Ising model on the rectangular lattice, with J₁, J₂, J₄, J₅, J₆ and h

The infinite rectangular lattice consists of the integer points (x, y), with metric R² = x² + 2y². Each site has a spin σ = ±1, and H = Σ J σᵢσⱼ − Σ h σᵢ, counting each pair once, with couplings labelled by symmetry class.

class | R² | example | pairs per site
1 | 1 | (0,0) to (1,0) | 1
2 | 2 | (0,0) to (0,1) | 1
4 | 4 | (0,0) to (2,0) | 1
5 | 6 | (0,0) to (2,1) | 2
6 | 8 | (0,0) to (0,2) | 1

Bound the ground-state energy per site, E₀, for (J₁, J₂, J₄, J₅, J₆, h) = (6, 2, −5, 7, 6, 47), (−6, 4, 1, 1, 6, 3), (8, 2, 2, 1, 1, 27), (−3, 1, 3, 1, −2, 5), (8, 7, 6, 2, −4, 43), (−3, 2, 1, −1, −1, 2), (6, 3, 1, −1, −1, 17), (8, −1, 6, 6, 9, 65) and (3, 1, 1, 1, 1, 9).

With spatial averages M = ⟨σ⟩ and C = ⟨σᵢσⱼ⟩, the energy per site is E = J₁C₁ + J₂C₂ + J₄C₄ + 2J₅C₅ + J₆C₆ − hM. An inequality that holds in every state of a small cluster can be averaged over all the cluster's symmetry images. That makes it a linear constraint on these moments in any configuration, periodic or not. Below, a, b, c, … are the values on a cluster's sites, in order, and brackets give the classes of their pairs. Each step adds a constraint that the last optimum violates, and minimizes E again. The steps were picked from a wider search, with the final certificate known.

For (6, 2, −5, 7, 6, 47), E = −47M + 6C₁ + 2C₂ − 5C₄ + 14C₅ + 6C₆. Term by term, E ≥ −80 at the moments (M, C₁, C₂, C₄, C₅, C₆) = (1, −1, −1, 1, −1, −1).
On the pair a (0,0), b (2,1) [in class 5], L₁ = ⟨(1−a)(1−b)⟩ = 1 − 2M + C₅ ≥ 0. It was −2 at the last optimum; now linear programming gives E ≥ −52 at (1, −1, −1, 1, 1, −1).
On (0,0), (0,2) [in class 6], L₂ = ⟨(1−a)(1−b)⟩ = 1 − 2M + C₆ ≥ 0. It was −2; now E ≥ −40 at (1, −1, −1, 1, 1, 1).
On (0,0), (1,0) [in class 1], L₃ = ⟨(1−a)(1−b)⟩ = 1 − 2M + C₁ ≥ 0. It was −2; now E ≥ −33 at (0, −1, −1, 1, −1, −1).
On the triangle a (0,0), b (2,1), c (0,2) [ab, bc in class 5; ac in 6], ⟨(a+b+c)²⟩ = 3 + 4C₅ + 2C₆ ≥ 1, as the sum is odd, so L₄ = 1 + 2C₅ + C₆ ≥ 0. It was −2; now E ≥ −94/3 at (1/3, −1/3, −1, 1, −1/3, −1/3).
On (0,0), (0,1) [in class 2], L₅ = ⟨(1−a)(1−b)⟩ = 1 − 2M + C₂ ≥ 0. It was −2/3; now E ≥ −30 at (1/3, −1/3, −1/3, 1, −1/3, −1/3).
The certificate is E + 30 = 11L₁ + (9/2)L₂ + 6L₃ + (3/2)L₄ + 2L₅ + 5(1 − C₄), in which no term is negative. From above, a search of periodic cells suggests σ = −1 only where 3x + 2y ≡ 0, 1 mod 6 (6-site cell). Per cell 4 of 6, 4 of 6, 0 of 6, 8 of 12 and 4 of 6 pairs are antiparallel, which matches the optimum, so E₀ = −30.
Relative to the ordering energy (a uniformly random configuration’s energy minus this one’s), 30, the gap went 167%, 73%, 33%, 10%, 4.4%, 0, and dropping one constraint reopens it to 73% (L₁), 20% (L₂), 20% (L₃), 10% (L₄) or 4.4% (L₅). For general couplings the multipliers are (2J₅ + h − 2J₁ − 2J₂ − 2J₆)/3 on L₁, (4J₆ + h − 2J₁ − 2J₂ − 4J₅)/6 on L₂, J₁ on L₃, (2J₁ + 2J₂ + 4J₅ + 2J₆ − h)/6 on L₄, J₂ on L₅ and −J₄ on (1 − C₄). Varying h alone, the proof holds for 20 ≤ h ≤ 56. Below 20 the structure is beaten by σ = −1 only where x + y ≡ 0 mod 2 (2-site cell), with moments (0, −1, −1, 1, −1, 1). Above 56 it is beaten by σ = +1 everywhere, with moments (1, 1, 1, 1, 1, 1).

For (−6, 4, 1, 1, 6, 3), E = −3M − 6C₁ + 4C₂ + C₄ + 2C₅ + 6C₆. With L₁ to L₅, E ≥ −17 at (0, 1, −1, −1, 0, −1).
On (0,0), (0,1), (0,2) [ab, bc in 2; ac in 6], (a+b+c)² ≥ 1 gives L₆ = 1 + 2C₂ + C₆ ≥ 0. It was −2; now E ≥ −13 at (0, 1, 0, −1, 0, −1).
On (0,0), (1,0), (2,0) [ab, bc in 1; ac in 4], (a−b+c)² ≥ 1 gives L₇ = 1 − 2C₁ + C₄ ≥ 0. It was −2; now E ≥ −11 at (0, 1, 0, 1, 0, −1).
The certificate is E + 11 = (3/2)L₂ + L₄ + 2L₆ + L₇ + 4(1 − C₁) + (3/2)(1 + C₆). Take σ = −1 only where y ≡ 0, 1 mod 4 (4-site cell). Per cell 0 of 4, 2 of 4, 0 of 4, 4 of 8 and 4 of 4 pairs are antiparallel, which matches the optimum, so E₀ = −11.
Relative to the ordering energy, 11, the gap went 55%, 18%, 0, and dropping one constraint reopens it to 14% (L₂), 18% (L₄), 36% (L₆) or 18% (L₇). The simpler choice of σ = −1 only where y ≡ 0 mod 3 (3-site cell) has moments (1/3, 1, −1/3, 1, −1/3, −1/3), so the certificate's nonzero term is 1 + C₆ = 2/3, and it lies (3/2)·(2/3) = 1 above the lower bound.

For (8, 2, 2, 1, 1, 27), E = −27M + 8C₁ + 2C₂ + 2C₄ + 2C₅ + C₆. With L₁ to L₇, E ≥ −31/2 at (1/2, 0, 0, −1, 0, 0).
On (0,0), (2,0) [in class 4], L₈ = ⟨(1−a)(1−b)⟩ = 1 − 2M + C₄ ≥ 0. It was −1; now E ≥ −14 at (1/3, −1/3, −1/3, −1/3, −1/3, −1/3).
On the rectangle a (0,0), b (2,0), c (0,1), d (2,1) [ac, bd in 2; ab, cd in 4; ad, bc in 5], ⟨(a+b+c+d−1)²⟩ = 5 − 8M + 4C₂ + 4C₄ + 4C₅ ≥ 1, so L₉ = 1 − 2M + C₂ + C₄ + C₅ ≥ 0. It was −2/3; now E ≥ −27/2 at (1/2, 0, 0, 0, 0, 0).
The certificate is E + 27/2 = (5/4)L₁ + L₂ + 8L₃ + (5/4)L₅ + (5/4)L₈ + (3/4)L₉. Take σ = −1 only where x − y ≡ 0 mod 4 (4-site cell). Per cell 2 of 4, 2 of 4, 2 of 4, 4 of 8 and 2 of 4 pairs are antiparallel, which matches the optimum, so E₀ = −27/2.
Relative to the ordering energy, 27/2, the gap went 15%, 3.7%, 0, and dropping one constraint reopens it to 19% (L₁), 7.4% (L₂), 107% (L₃), 19% (L₅), 6.2% (L₈) or 3.7% (L₉). As C₆ = −(1/2)L₁ + L₂ − (1/2)L₅ − (1/2)L₈ + (1/2)L₉, any configuration within ε of E₀ has −(2/5)ε ≤ C₆ ≤ ε.

For (−3, 1, 3, 1, −2, 5), E = −5M − 3C₁ + C₂ + 3C₄ + 2C₅ − 2C₆. With L₁ to L₉, E ≥ −6 at (1/2, 1/2, 0, 0, 0, 1).
The certificate is E + 6 = L₁ + (3/2)L₇ + (1/2)L₈ + L₉ + 2(1 − C₆). Take σ = −1 only where x ≡ 0, 1 mod 4 (4-site cell). Per cell 2 of 4, 0 of 4, 4 of 4, 8 of 8 and 0 of 4 pairs are antiparallel, and the moments are (0, 0, 1, −1, −1, 1), so E₀ = −6.
Relative to the ordering energy, 6, dropping one constraint reopens the gap to 33% (L₁), 50% (L₇), 8.3% (L₈) or 33% (L₉). The simpler choice of σ = −1 only where y ≡ 0 mod 2 (2-site cell) has moments (0, 1, −1, 1, −1, 1), so the certificate's nonzero term is L₈ = 2, and it lies (1/2)·2 = 1 above the lower bound.

For (8, 7, 6, 2, −4, 43), E = −43M + 8C₁ + 7C₂ + 6C₄ + 4C₅ − 4C₆. With L₁ to L₉, E ≥ −51/2 at (1/2, 0, 0, 0, 0, 1).
The certificate is E + 51/2 = (9/4)L₁ + 8L₃ + (21/4)L₅ + (17/4)L₈ + (7/4)L₉ + 4(1 − C₆). Take σ = −1 only at (0,0), (3,1), with periods (0,2), (4,0) (8-site cell). Per cell 4 of 8, 4 of 8, 4 of 8, 8 of 16 and 0 of 8 pairs are antiparallel, which matches the optimum, so E₀ = −51/2.
Relative to the ordering energy, 51/2, dropping one constraint reopens the gap to 18% (L₁), 49% (L₃), 41% (L₅), 11% (L₈) or 14% (L₉). For general couplings the multipliers are (4J₅ + h − 2J₁ − 2J₂ − 2J₄)/4 on L₁, J₁ on L₃, (2J₂ + h − 2J₁ − 2J₄ − 4J₅)/4 on L₅, (2J₄ + h − 2J₁ − 2J₂ − 4J₅)/4 on L₈, (2J₁ + 2J₂ + 2J₄ + 4J₅ − h)/4 on L₉ and −J₆ on (1 − C₆). Varying J₄ alone, the proof holds for 5/2 ≤ J₄ ≤ 21/2. Below 5/2 the structure is beaten by σ = +1 everywhere, with moments (1, 1, 1, 1, 1, 1). Above 21/2 it is beaten by σ = −1 only where 2x + 3y ≡ 0, 1 mod 6 (6-site cell), with moments (1/3, −1/3, −1/3, −1/3, 1/3, 1).

For (−3, 2, 1, −1, −1, 2), E = −2M − 3C₁ + 2C₂ + C₄ − 2C₅ − C₆. With L₁ to L₉, E ≥ −7 at (0, 1, −1, 1, 1, 1).
On (0,0), (2,0), (0,1) [ac in 2; ab in 4; bc in 5], (a−b+c)² ≥ 1 gives L₁₀ = 1 + C₂ − C₄ − C₅ ≥ 0. It was −2; now E ≥ −6 at (0, 0, −1, −1, 1, 1).
The certificate is E + 6 = L₅ + (3/2)L₇ + (1/2)L₁₀ + (1/2)(1 + C₂) + (3/2)(1 − C₅) + (1 − C₆). Take σ = −1 only where x + 2y ≡ 0, 1 mod 4 (4-site cell). Per cell 2 of 4, 4 of 4, 4 of 4, 0 of 8 and 0 of 4 pairs are antiparallel, which matches the optimum, so E₀ = −6.
Relative to the ordering energy, 6, the gap went 17%, 0, and dropping one constraint reopens it to 50% (L₇) or 17% (L₁₀). Dropping just L₅ costs nothing. As C₄ = −1 − L₁₀ + (1 + C₂) + (1 − C₅), and C₄ ≥ −1 always, any configuration within ε of E₀ has −1 ≤ C₄ ≤ −1 + 2ε.

For (6, 3, 1, −1, −1, 17), E = −17M + 6C₁ + 3C₂ + C₄ − 2C₅ − C₆. With L₁ to L₁₀, E ≥ −13 at (0, −1, −1, −1, 1, 1).
On the sites of L₇, (a+b+c)² ≥ 1 gives L₁₁ = 1 + 2C₁ + C₄ ≥ 0. It was −2; now E ≥ −12 at (1/3, −1/3, −1/3, −1/3, 1, 1).
On a (0,0), b (1,0), c (2,0), d (0,1), e (1,1), add these lines, whose means follow the arrows:
  −(a + b + d + e) → −4M
  2de + ab + bc → 4C₁
  ad + be → 2C₂
  −2cd → −2C₅
  ae − ce → 0, in a further class 3, with R² = 3
Over 2⁵ states the least sum is −4, so L₁₂ = 2 − 2M + 2C₁ + C₂ − C₅ ≥ 0. It was −2/3; now E ≥ −23/2 at (1/2, 0, 0, 0, 1, 1).
The certificate is E + 23/2 = (9/2)L₃ + (9/4)L₅ + L₈ + (3/4)L₁₂ + (5/4)(1 − C₅) + (1 − C₆). Take σ = −1 only where x + 2y ≡ 0 mod 4 (4-site cell). Per cell 2 of 4, 2 of 4, 2 of 4, 0 of 8 and 0 of 4 pairs are antiparallel, which matches the optimum, so E₀ = −23/2.
Relative to the ordering energy, 23/2, the gap went 13%, 4.3%, 0, and dropping one constraint reopens it to 39% (L₃), 4.3% (L₅), 8.7% (L₈) or 4.3% (L₁₂). For general couplings the multipliers are (h − 2J₂ − 2J₄)/2 on L₃, (2J₂ + h − 2J₁ − 2J₄)/4 on L₅, J₄ on L₈, (2J₁ + 2J₂ + 2J₄ − h)/4 on L₁₂, (h − 2J₁ − 2J₂ − 2J₄ − 8J₅)/4 on (1 − C₅) and −J₆ on (1 − C₆). Varying h alone, the proof holds for 12 ≤ h ≤ 20. Below 12 the structure is beaten by σ = −1 only where 2x + 3y ≡ 0, 1 mod 6 (6-site cell), with moments (1/3, −1/3, −1/3, −1/3, 1/3, 1). Above 20 it is beaten by σ = +1 everywhere, with moments (1, 1, 1, 1, 1, 1).

For (8, −1, 6, 6, 9, 65), E = −65M + 8C₁ − C₂ + 6C₄ + 12C₅ + 9C₆. With L₁ to L₁₂, E ≥ −103/3 at (1/3, −1/3, 1, −1/3, −1/3, −1/3).
On the sites of L₆, (a−b+c)² ≥ 1 gives L₁₃ = 1 − 2C₂ + C₆ ≥ 0. It was −4/3; now E ≥ −101/3 at (1/3, −1/3, 1/3, −1/3, −1/3, −1/3).
On a (−1,0), b (0,0), c (1,0), d (2,0), e (0,1), add:
  −(a + e) − 2(b + c + d) → −8M
  2(bc + cd) + ab → 5C₁
  be → C₂
  2bd + ac → 3C₄
  2de → 2C₅
  ce − ae → 0, in class 3
Over 2⁵ states the least sum is −5, so L₁₄ = 5 − 8M + 5C₁ + C₂ + 3C₄ + 2C₅ ≥ 0. It was −2/3; now E ≥ −435/13 at (5/13, −3/13, 5/13, −3/13, −3/13, −3/13).
On a (0,0), b (1,0), c (2,0), d (0,1), e (1,1), f (2,1), add:
  −(b + e) − 2(a + c + d + f) → −10M
  ab + bc + de + ef → 4C₁
  ad + cf − be → C₂
  ac + df → 2C₄
  af + cd → 2C₅
Over 2⁶ states the least sum is −5, so L₁₅ = 5 − 10M + 4C₁ + C₂ + 2C₄ + 2C₅ ≥ 0. It was −4/13; now E ≥ −233/7 at (3/7, −1/7, 3/7, −1/7, −1/7, −1/7).
The certificate is E + 233/7 = (76/7)L₁ + (115/14)L₂ + (40/7)L₃ + (34/7)L₈ + (11/14)L₁₃ + (4/7)L₁₅. Take σ = −1 only where 2x − y ≡ 0, 1 mod 7 (7-site cell). Per cell 4 of 7, 2 of 7, 4 of 7, 8 of 14 and 4 of 7 pairs are antiparallel, which matches the optimum, so E₀ = −233/7.
Relative to the ordering energy, 233/7, the gap went 3.1%, 1.1%, 0.53%, 0, and dropping one constraint reopens it to 65% (L₁), 25% (L₂), 17% (L₃), 11% (L₈), 3.1% (L₁₃) or 0.53% (L₁₅). As C₁ = −1/7 − (4/7)L₁ − (1/7)L₂ − (1/7)L₃ − (4/7)L₈ + (1/7)L₁₃ + (2/7)L₁₅, any configuration within ε of E₀ has −1/7 − (2/17)ε ≤ C₁ ≤ −1/7 + (1/2)ε.

For (3, 1, 1, 1, 1, 9), E = −9M + 3C₁ + C₂ + C₄ + 2C₅ + C₆. With L₁ to L₁₅, E ≥ −5 at (1/3, −1/3, −1/3, 1/3, −1/3, −1/3).
On a (0,−1), b (0,0), c (2,0), d (0,1) [ab, bd in 2; bc in 4; ac, cd in 5; ad in 6], ⟨(a+b+c+d−1)²⟩ = 5 − 8M + 4C₂ + 2C₄ + 4C₅ + 2C₆ ≥ 1, so L₁₆ = 2 − 4M + 2C₂ + C₄ + 2C₅ + C₆ ≥ 0. It was −2/3; now E ≥ −43/9 at (1/3, −1/3, 1/9, 1/9, −1/3, −1/3).
On a (0,−1), b (−2,0), c (−1,0), d (0,0), e (1,0), f (2,0), g (0,1), add:
  −(c + e) − 2(a + b + d + f + g) → −12M
  bc + cd + de + ef → 4C₁
  ad + dg → 2C₂
  bd + ce + df → 3C₄
  ab + af + bg + fg → 4C₅
  ag → C₆
Over 2⁷ states the least sum is −6, so L₁₇ = 6 − 12M + 4C₁ + 2C₂ + 3C₄ + 4C₅ + C₆ ≥ 0. It was −4/9; now E ≥ −14/3 at (1/3, −1/3, 0, 1/3, −1/3, −1/3).
The certificate is E + 14/3 = (1/6)L₁ + (1/3)L₂ + 2L₃ + (1/6)L₄ + (1/4)L₁₆ + (1/4)L₁₇. Take σ = −1 only where 3x + 2y ≡ 0, 1, 2, 7 mod 12 (12-site cell). Per cell 8 of 12, 6 of 12, 4 of 12, 16 of 24 and 8 of 12 pairs are antiparallel, which matches the optimum, so E₀ = −14/3.
Relative to the ordering energy, 14/3, the gap went 7.1%, 2.4%, 0, and dropping one constraint reopens it to 7.1% (L₁), 2.9% (L₂), 14% (L₃), 7.1% (L₄), 2.4% (L₁₆) or 2.4% (L₁₇). The simpler choice of σ = −1 only where x − y ≡ 0 mod 4 (4-site cell) has moments (1/2, 0, 0, 0, 0, 0), so the certificate's nonzero term is L₄ = 1, and it lies (1/6)·1 = 1/6 above the lower bound.

The searches whose results were kept took 0.8 s.